Temple's bound with a proved gap for a 16-site piece of the square lattice in the Hubbard model

The sites, with one orbital each, lie on a square grid:

     1
     2
 3   4   5       6   7
 8   9  10  11  12  13
        14  15  16

The 20 nearest-neighbour bonds are 1–2, 3–4–5, 6–7, 8–9–10–11–12–13, 14–15–16, 2–4, 3–8, 4–9, 5–10, 6–12, 7–13, 10–14, 11–15 and 12–16. The Hamiltonian is H = −t Σ hᵢⱼ + U Σ nᵢ↑nᵢ↓, where hᵢⱼ = Σσ (c†ᵢσ cⱼσ + h.c.) hops along a bond. Here t = 1 and U = 8, so energies are in units of t.

With four electrons and total spin 0, this finite lattice model has 5,440 multiplets, with energies E₀ ≤ E₁ ≤ …. We bound E₀ from both sides, using only products of the Hamiltonian with vectors.

Bounds are rounded outwards: lower ones (including Temple's ρ) down, and upper ones (the mean energies) up. Differences and percentages come from the printed numbers.

Temple's inequality says that a state with mean energy m and variance σ² gives E₀ ≥ m − σ²/(ρ − m), provided that m < ρ ≤ E₁. It follows from ⟨(H − E₀)(H − ρ)⟩ ≥ 0. A Ritz value for E₁ is an upper bound, so it can't serve as ρ. But the repulsion is positive, so no level Eⱼ falls as U grows, and at U = 0 all are known. The one-electron levels are ±2.8254, ±2.4209, ±1.8081, ±1.1794, ±1.0505, ±0.5130, ±0.3598 and 0 (twice). Listing their occupations from the lowest up, the free singlets begin:

level | occupations | energy
E₀ | 22 | −10.4926
E₁ | 211 | −9.8798
E₂ | 121 | −9.4753
E₃ | 202 | −9.2670
E₄ | 2101 | −9.2511
E₅ | 21001 | −9.1222

The free E₁ gives ρ = −9.880, but at U = 8 the best trial state has m = −9.4261895, which is above it. So start from E₅ ≥ −9.123 and raise U in steps, with the start and the steps planned from the numerical low spectrum up to the final U. Eⱼ ≥ x means that at most j levels lie below x, so finding i of them in a window under x leaves at most j − i below the window, there and at all larger U. Residuals verify each value to 10⁻⁴ (0.05 s in all, without the planning).

U | known | eigenvalues found below that | conclusion
0.45 | E₅ ≥ −9.123 | −9.1284, −9.1377 | E₃ ≥ −9.138
1.2 | E₃ ≥ −9.138 | −9.1512 | E₂ ≥ −9.152
3.5 | E₂ ≥ −9.152 | −9.1581 | E₁ ≥ −9.159

So ρ = −9.159 is valid at U = 8, whereas such a chain from E₂ or E₃ is estimated to end near −9.49 or −9.29. The trial states are Lanczos vectors grown from the free ground singlet, which has Σ⟨nᵢ↑nᵢ↓⟩ = 0.0001 + 2×0.0032 + 0.0098 + 0.0675 + 0.0123 + 2×0.0078 + 0.0073 + 0.0387 + 0.0362 + 0.0324 + 0.0700 + 0.0045 + 0.0180 + 0.0129 = 0.3317, and so m ≈ −10.4926 + 8×0.3317. The tridiagonal matrix begins with −7.84, 3.56, 10.18, 3.78, 4.07 on its diagonal and 4.14, 4.80, 9.52, 4.88 beside it. Lehmann's bound is Temple's for the vector of the same Krylov space that makes it highest. Widths are shares of the 1.59 that m gains in all.

Lanczos steps | m ≥ E₀ | σ² | ρ − m | Temple | width | Lehmann | width
0 | −7.838 | 17.2 | −1.321 | no bound | – | no bound | –
1 | −9.18633 | 2.204 | 0.02733 | −89.9 | 5076% | −88.6 | 4995%
2 | −9.3086 | 0.610 | 0.1496 | −13.4 | 257% | −12.6 | 207%
3 | −9.382 | 0.212 | 0.223 | −10.34 | 60% | −10.06 | 43%
4 | −9.4026 | 0.1065 | 0.2436 | −9.84 | 28% | −9.66 | 16%
6 | −9.421 | 0.0194 | 0.262 | −9.496 | 4.7% | −9.463 | 2.6%
8 | −9.4249 | 0.00483 | 0.2659 | −9.444 | 1.2% | −9.4342 | 0.58%
10 | −9.4258 | 0.00140 | 0.2668 | −9.4311 | 0.33% | −9.4283 | 0.16%
12 | −9.42607 | 0.000407 | 0.26707 | −9.4276 | 0.096% | −9.42676 | 0.043%
15 | −9.426159 | 0.000092 | 0.267159 | −9.42651 | 0.022% | −9.42629 | 0.0082%
20 | −9.4261895 | 0.0000069 | 0.2671895 | −9.426216 | 0.0017% | −9.426200 | 0.00066%

Taking E₀ ≈ −9.4261895, after four steps the upper bound is off by 0.0236 and Temple's by 0.41. The inequality allows the admixed states to sit at ρ, 0.267 above E₀, while their typical excitation energy σ²/(m − E₀) is 0.1065/0.0236 ≈ 4.5. The numerical E₁ ≈ −8.836 in place of ρ would narrow Temple's last bracket by a factor of 2.21. Temple's last bound is −9.426216, and Lehmann's best gives −9.426200 ≤ E₀ ≤ −9.4261895. This singlet is nondegenerate, with the next at least 0.2671895 higher.